Quantum Max Cut on a tree with 12 vertices

On 12 qubits, hᵢⱼ = (1 − SWAPᵢⱼ)/2 projects on a singlet. Bound the top eigenvalue λ of Σ hᵢⱼ over the 11 edges 1–2, 2–3, 2–4, 2–8, 2–12, 5–6, 6–7, 7–8, 8–9, 8–10, 11–12.

Bounds are rounded outwards (lower ones down, upper ones up). Percentages come from the printed bounds, and the share of λ that the matching achieves is rounded down.

Any state's score bounds λ from below. A maximum cut, {1,3,4,6,8,12} | {2,5,7,9,10,11}, takes every edge, and scores 11/2 as a product state. Singlets on the matching 2–4, 6–7, 8–10, 11–12 leave 1/4 on the other edges, and score 4 + 7/4 = 5.75.

From above, a star of d edges has Σh ≤ (d+1)/2, so the positive parts of 2⟨h⟩ − 1 form a fractional matching. Its dual, yᵢ + yⱼ ≥ 1 with y = 1 on {2,6,8,11} (0 elsewhere), gives λ ≤ (11 + 4)/2 = 7.5.

Squares of Hermitian operators are nonnegative, and expand by h² = h and {hᵢⱼ, hᵢₖ} = (hᵢⱼ + hᵢₖ − hⱼₖ)/2.
  (5 − 2(h₁,₂ + h₂,₃ + h₂,₄) − (h₂,₈ + h₂,₁₂))² = 25 − 10(h₁,₂ + h₂,₃ + h₂,₄) − 5.5(h₂,₈ + h₂,₁₂) − 2(h₁,₃ + h₁,₄ + h₃,₄) − (h₁,₈ + h₁,₁₂ + h₃,₈ + h₃,₁₂ + h₄,₈ + h₄,₁₂) − 0.5h₈,₁₂, weight 12
  (7 − 3(h₁,₂ + h₂,₃ + h₂,₄) − (h₂,₈ + h₂,₁₂))² = 49 − 21(h₁,₂ + h₂,₃ + h₂,₄) − 8(h₂,₈ + h₂,₁₂) − 4.5(h₁,₃ + h₁,₄ + h₃,₄) − 1.5(h₁,₈ + h₁,₁₂ + h₃,₈ + h₃,₁₂ + h₄,₈ + h₄,₁₂) − 0.5h₈,₁₂, weight 8
  (3 − 2(h₅,₆ + h₆,₇))² = 9 − 6(h₅,₆ + h₆,₇) − 2h₅,₇, weight 48
  (9 − 2h₂,₈ − 4(h₇,₈ + h₈,₉ + h₈,₁₀))² = 81 − 20h₂,₈ − 36(h₇,₈ + h₈,₉ + h₈,₁₀) − 4(h₂,₇ + h₂,₉ + h₂,₁₀) − 8(h₇,₉ + h₇,₁₀ + h₉,₁₀), weight 8
  (5 − 2h₂,₁₂ − 4h₁₁,₁₂)² = 25 − 12h₂,₁₂ − 20h₁₁,₁₂ − 4h₂,₁₁, weight 13
The weighted sum is ≥ 0, with constant 12×25 + 8×49 + 48×9 + 8×81 + 13×25 = 2097. Dropping non-edges, each coefficient of −h should reach 288:
  1–2, 2–3, 2–4: 12×10 + 8×21 = 288
  2–8: 12×5.5 + 8×8 + 8×20 = 290
  2–12: 12×5.5 + 8×8 + 13×12 = 286, short by 2
  5–6: 48×6 = 288
  6–7: 48×6 = 288
  7–8: 8×36 = 288
  8–9, 8–10: 8×36 = 288
  11–12: 13×20 = 260, short by 28
Since h ≤ 1, λ ≤ (2097 + 30)/288 < 7.3855.

Diagonalization certifies 7.21308 ≤ λ ≤ 7.21309. Measured from the lower end, the stars are 4.0% off and these squares 2.4%. At level k of a hierarchy, a semidefinite program finds the best sum of squares of degree-k polynomials in Paulis or swaps:
  Pauli level 1 (38 moments): λ ≤ 11.0001, 53% off
  swap level 1 (538 moments, 0.2 s): λ ≤ 7.2241, 0.15% off
  Pauli level 2 (538 moments, 0.4 s): λ ≤ 7.2172, 0.057% off
  swap level 1 plus products of two edges (860 moments, 0.6 s): λ ≤ 7.21310, <0.001% off

Uncertified ⟨h⟩ at swap level 1 (in brackets, the top eigenstate), for one edge of each symmetry class: 0.64 (0.64) on 1–2, 0.49 (0.49) on 2–8, 0.46 (0.44) on 2–12, 0.82 (0.84) on 5–6, 0.65 (0.64) on 6–7, 0.59 (0.58) on 7–8, 0.67 (0.68) on 8–9, 0.94 (0.94) on 11–12.

Total spin 6 scores 0. For each lower total spin S, the top eigenvalue, and its bound from swap level 1 with ⟨hS²⟩ = S(S+1)⟨h⟩ imposed:
  S = 5, irrep [11,1], dimension 12 − 1 = 11: 3.184; bound 3.185
  S = 4, irrep [10,2], dimension 66 − 12 = 54: 4.983; bound 5.090
  S = 3, irrep [9,3], dimension 220 − 66 = 154: 6.245; bound 6.398
  S = 2, irrep [8,4], dimension 495 − 220 = 275: 7.046; bound 7.077
  S = 1, irrep [7,5], dimension 792 − 495 = 297: 7.163; bound 7.184
  S = 0, irrep [6,6], dimension 924 − 792 = 132: 7.213; bound 7.224
Only S = 0 has a bound reaching λ.

By the printed squares alone, the matching achieves 5.75/7.3855 ≥ 77.8% of λ.